Lowest level of a polyomino of 13 squares with hard, attractive and free walls

· · · A B C
· · D E F ·
G H I J · ·
K L M · · ·

In the union of these 13 unit squares, a particle has the energy ∫|∇ψ|² + ∮αψ², so that ∂ψ/∂n + αψ = 0 on the boundary. Here α = 0 (free, or Neumann) along the left of GK; α = −0.5 along the top of GH, the right of J and the bottom of C; and α = ∞ (hard, ψ = 0) on every other wall. Bound the lowest eigenvalue λ, in the continuum, and decide its sign. Then bound the probabilities of some well-occupied squares.

Bounds, including those on probabilities, are rounded outwards (lower ones down, upper ones up). Gaps and the probabilities' ranges come from the printed numbers.

Along a straight run of squares, the energy per unit probability is at least the lowest level of an interval with the same length and end coefficients.

direction | runs | length | α at the ends | level ≥
along x | ABC, DEF | 3 | ∞, ∞ | 1.096
along x | GHIJ | 4 | −0.5, 0 | −0.267
along x | KLM | 3 | 0, ∞ | 0.274
along y | AEJ, DIM | 3 | ∞, ∞ | 1.096
along y | BF | 2 | ∞, ∞ | 2.467
along y | C | 1 | −0.5, ∞ | 1.358
along y | GK, HL | 2 | −0.5, ∞ | 0

No square's two runs are cheaper than G's, so slicing gives λ ≥ −0.267.

From above, try a piecewise bilinear ψ with these corner values:

 ·  ·  ·  0  0  0  0
 ·  ·  0  0  0  0  0
18 14  0  0  0  0  ·
 9  7  3  0  0  ·  ·
 0  0  0  0  ·  ·  ·

Summed over A to M, ∫|∇ψ|² = (0 + 0 + 0 + 0 + 0 + 0 + 442 + 610 + 36 + 0 + 394 + 190 + 36)/6 = 854/3 and ∫ψ² = (0 + 0 + 0 + 0 + 0 + 0 + 5404 + 1576 + 36 + 0 + 772 + 316 + 36)/36 = 2035/9. The integral of ψ² is 968/3 where α = −0.5. So λ ≤ 6/11 ≤ 0.5455.

Hersch's method gives each shared edge its own number p, and adds p∫ψ² over that edge to the energy on one side and −p∫ψ² on the other, which changes nothing in total. Each square then separates into intervals with these Robin coefficients at their ends (α at walls), and λ is at least the lowest square's level. The table gives each interval's two coefficients and its ground state, with rounded constants and coordinates measured within the square, and adds up the exact levels, each rounded down.

square | x ends: ground state | y ends: ground state | level ≥
A | (∞, 1): sin(2.03x) | (−2.02, ∞): sinh(1.94(1−y)) | 4.115 − 3.756 = 0.359
B | (−1, 1.32): sinh(0.953(1−x) + 0.91) | (−0.54, ∞): sin(1.12(1−y)) | −0.909 + 1.259 = 0.350
C | (−1.32, ∞): sinh(1.01(1−x)) | (−0.5, ∞): sin(1.17(1−y)) | −1.024 + 1.358 = 0.334
D | (∞, 0.8): sin(1.96x) | (−1.96, ∞): sinh(1.87(1−y)) | 3.836 − 3.493 = 0.343
E | (−0.8, 1.86): sinh(0.564(1−x) + 0.31) | (−0.32, 2.02): sin(0.813(1−y) + 0.38) | −0.318 + 0.661 = 0.343
F | (−1.86, ∞): sinh(1.75(1−x)) | (∞, 0.54): sin(1.85y) | −3.067 + 3.438 = 0.371
G | (0, 0.38): cos(0.580x) | (1, −0.5): 1 + 1.00y | 0.336
H | (−0.38, 1.42): sin(0.608(1−x) + 0.40) | (0.91, −0.5): sinh(0.199y + 0.22) | 0.369 − 0.040 = 0.329
I | (−1.42, 1.44): sinh(1.42(1−x) + 2.5) | (1.12, 1.96): cos(1.54y − 0.63) | −2.013 + 2.359 = 0.346
J | (−1.44, −0.5): cosh(1.65(1−x) − 0.31) | (∞, 0.32): sin(1.75y) | −2.730 + 3.067 = 0.337
K | (0, 0.38): cos(0.580x) | (∞, −1): y | 0.336
L | (−0.38, 0.75): sin(0.275(1−x) + 0.35) | (∞, −0.91): sin(0.515y) | 0.075 + 0.265 = 0.340
M | (−0.75, ∞): sin(0.845(1−x)) | (∞, −1.12): sinh(0.607y) | 0.713 − 0.369 = 0.344

Hence λ ≥ 0.329, set by H. Subdividing tightens this. Each row below uses the optimal p on its grid for the lower bound, and Rayleigh–Ritz with piecewise biquadratic functions for the upper one. The best trial state's kinetic energy is 1.12. Graded parts grow as 1:3:5:… from both ends.

parts per side | numbers p | functions | lower | upper | gap/kinetic energy | time
1 | 16 | 42 | 0.335 | 0.458 | 11% | 9 ms
2 equal | 84 | 190 | 0.357 | 0.440 | 7.4% | 20 ms
4 graded | 376 | 798 | 0.384 | 0.423 | 3.5% | 50 ms
8 graded | 1584 | 3262 | 0.399 | 0.416 | 1.5% | 0.2 s
16 graded | 6496 | 13182 | 0.4060 | 0.4130 | 0.63% | 0.8 s

The attraction is too weak to pull λ below zero, which the printed certificate is the first to prove.

Add a potential ±v where the ground state has probability P. As a trial state it gives λ(±v) ≤ λ ± vP, so with λ ≤ 0.4130, Hersch's lower bounds on λ(+v) and λ(−v) confine P.

place | v | λ(+v) ≥ | λ(−v) ≥ | proved range of P | best trial state
G | 0.5 | 0.6942 | 0.0865 | 56.2% to 65.3% | 61.4%
H | 0.5 | 0.5145 | 0.2769 | 20.3% to 27.3% | 23.3%
K | 1 | 0.4830 | 0.3038 | 7.0% to 11.0% | 8.9%
L | 2 | 0.4697 | 0.3044 | 2.8% to 5.5% | 3.9%